Bound states of a waveguide junction with three leads

· A · B · · C ·
D E F G H I J K
· L M N · O · ·
P Q · ↓ · R S T
· ↓ · · · ↓ · ·

A to T are unit squares. Each arrow continues its row or column to infinity. With hard walls, bound the eigenvalues λₙ of −∇² below the continuum.

Bounds are rounded outwards (lower ones down, upper ones up). Gaps and binding energies come from the printed numbers.

The leads are 1 wide, so the continuum's edge is π² = 9.869604. Cutting off the leads and separating these pieces, with Neumann conditions on all sides that aren't entirely wall, can only lower any level that lies below the edge:

piece | size | hard on | levels/π²
A, B | 1×1 | left, right, top | too high: 1 + (1/2)² = 5/4
CJ | 1×2 | bottom, top | 0 + (1/2)² = 1/4; too high: 0 + 1 = 1
D | 1×1 | left, bottom, top | too high: (1/2)² + 1 = 5/4
EFG | 3×1 | no side | 0 + 0 = 0; (1/3)² + 0 = 1/9; (2/3)² + 0 = 4/9; too high: 0 + 1 = 1
H | 1×1 | bottom, top | too high: 0 + 1 = 1
I | 1×1 | top | 0 + (1/2)² = 1/4; too high: 1 + (1/2)² = 5/4
K | 1×1 | right, bottom, top | too high: (1/2)² + 1 = 5/4
LMN | 3×1 | left, right | (1/3)² + 0 = 1/9; (2/3)² + 0 = 4/9; too high: 1 + 0 = 1
O | 1×1 | left, right | too high: 1 + 0 = 1
PQ | 2×1 | left, right | (1/2)² + 0 = 1/4; too high: 1 + 0 = 1
R | 1×1 | left | (1/2)² + 0 = 1/4; too high: (1/2)² + 1 = 5/4
ST | 2×1 | right, bottom, top | too high: (1/4)² + 1 = 17/16

With nine values below 1, at most nine levels lie there. Hard walls around EFGLMN (3×2, with 13/36 and 25/36) prove at least two.

Cut each lead off. A hard wall at the cut raises the levels. A Robin wall with the coefficient κ = √(t − ε), where t is that lead's threshold, can only lower any level that lies below the energy ε. With ε at the edge, finite elements (Lehmann–Goerisch from below, Ritz from above) bracket the count:

lead kept, in widths | Robin levels ≥ | hard levels ≤ | count | time
0 | 2.998, 5.173, 6.956, 7.013, 7.372, 7.929, 8.944, 9.423, 10.21 | 3.145, 5.411, 7.271, 8.081, 8.857, 9.122, 9.796, 10.65 | 7 to 8 | 0.7 s
1/2 | 3.078, 5.293, 7.227, 7.608, 7.821, 8.141, 9.172, 9.444, 10.21 | 3.088, 5.320, 7.250, 7.855, 8.251, 8.334, 9.487, 9.753, 10.58 | 8 | 0.8 s
3/2 | 3.082, 5.306, 7.239, 7.727, 7.992, 8.210, 9.293, 9.461, 10.13 | 3.083, 5.307, 7.242, 7.742, 8.021, 8.225, 9.382, 9.499, 10.35 | 8 | 1.1 s

Putting ε at each level gives the lower bounds below, and trial tails that decay at the rate κ give the upper ones. Binding is the edge minus the upper bound.

n | κ | lower | upper | binding/edge | gap/binding
1 | 2.604 | 3.08275 | 3.08278 | 68.8% | 0.00044%
2 | 2.135 | 5.30641 | 5.30649 | 46.2% | 0.0018%
3 | 1.621 | 7.24053 | 7.24070 | 26.6% | 0.0065%
4 | 1.46 | 7.73442 | 7.73465 | 21.6% | 0.011%
5 | 1.364 | 8.00587 | 8.00613 | 18.9% | 0.014%
6 | 1.285 | 8.21728 | 8.21758 | 16.7% | 0.018%
7 | 0.7314 | 9.33403 | 9.33440 | 5.42% | 0.069%
8 | 0.628 | 9.47446 | 9.47503 | 4.00% | 0.14%

So exactly eight levels lie below the edge. The maps give the trial probabilities in percent (uncertified), with the sign of ψ, or ± where both signs matter.

n = 1, with under 1% in the leads (rounding makes the sum 98%):
 · <1  · <1  ·  · <1  ·
<1 13 26 13 <1 <1 <1 <1
 · 11 25 10  · <1  ·  ·
<1 <1  ·  ·  · <1 <1 <1

n = 2, with 1% in the leads:
  ·  −1   ·  +1   ·   ·  <1   ·
 −2 −25  ±7 +26  +2  <1  <1  <1
  · −15  ±5 +14   ·  <1   ·   ·
 <1  −1   ·   ·   ·  <1  <1  <1

n = 3, with 1% in the leads:
  ·  <1   ·  <1   ·   ·  +5   ·
 <1  <1  <1  +1  +5 +38 +32  +3
  ·  <1  <1  <1   · +10   ·   ·
 <1  <1   ·   ·   ·  +4  +1  <1

n = 4, with 6% in the leads:
  ·  −3   ·  −1   ·   ·  <1   ·
 −2 −17  −3  −2  <1  <1  <1  <1
  · +14  +5  +1   ·  <1   ·   ·
 +7 +39   ·   ·   ·  <1  <1  <1

n = 5, with 11% in the leads:
  ·  <1   ·  <1   ·   ·  −1   ·
 <1  <1  <1  <1  <1  −2  −6  −1
  ·  <1  <1  <1   ·  +7   ·   ·
 <1  <1   ·   ·   · +55 +16  +1

n = 6, with 5% in the leads:
  ·  +1   ·  +5   ·   ·  −1   ·
 +2  +7  ±2 +27  +7  <1  −3  <1
  ·  ±2 −14  −6   ·  <1   ·   ·
 +3 +15   ·   ·   ·  <1  <1  <1

n = 7, with 18% in the leads:
  ·  +4   ·  −1   ·   ·  +1   ·
 +5 +15  −5  ±3  −2  −3  +3  +1
  ·  −4  ±6 +24   ·  −1   ·   ·
 +1  +3   ·   ·   ·  <1  <1  <1

n = 8, with 7% in the leads:
  ·  <1   ·  +1   ·   ·  +8   ·
 <1  −1  +3  +2  −7 −23 +24  +7
  ·  <1  ±1  −5   ·  −8   ·   ·
 <1  <1   ·   ·   ·  +2  +1  <1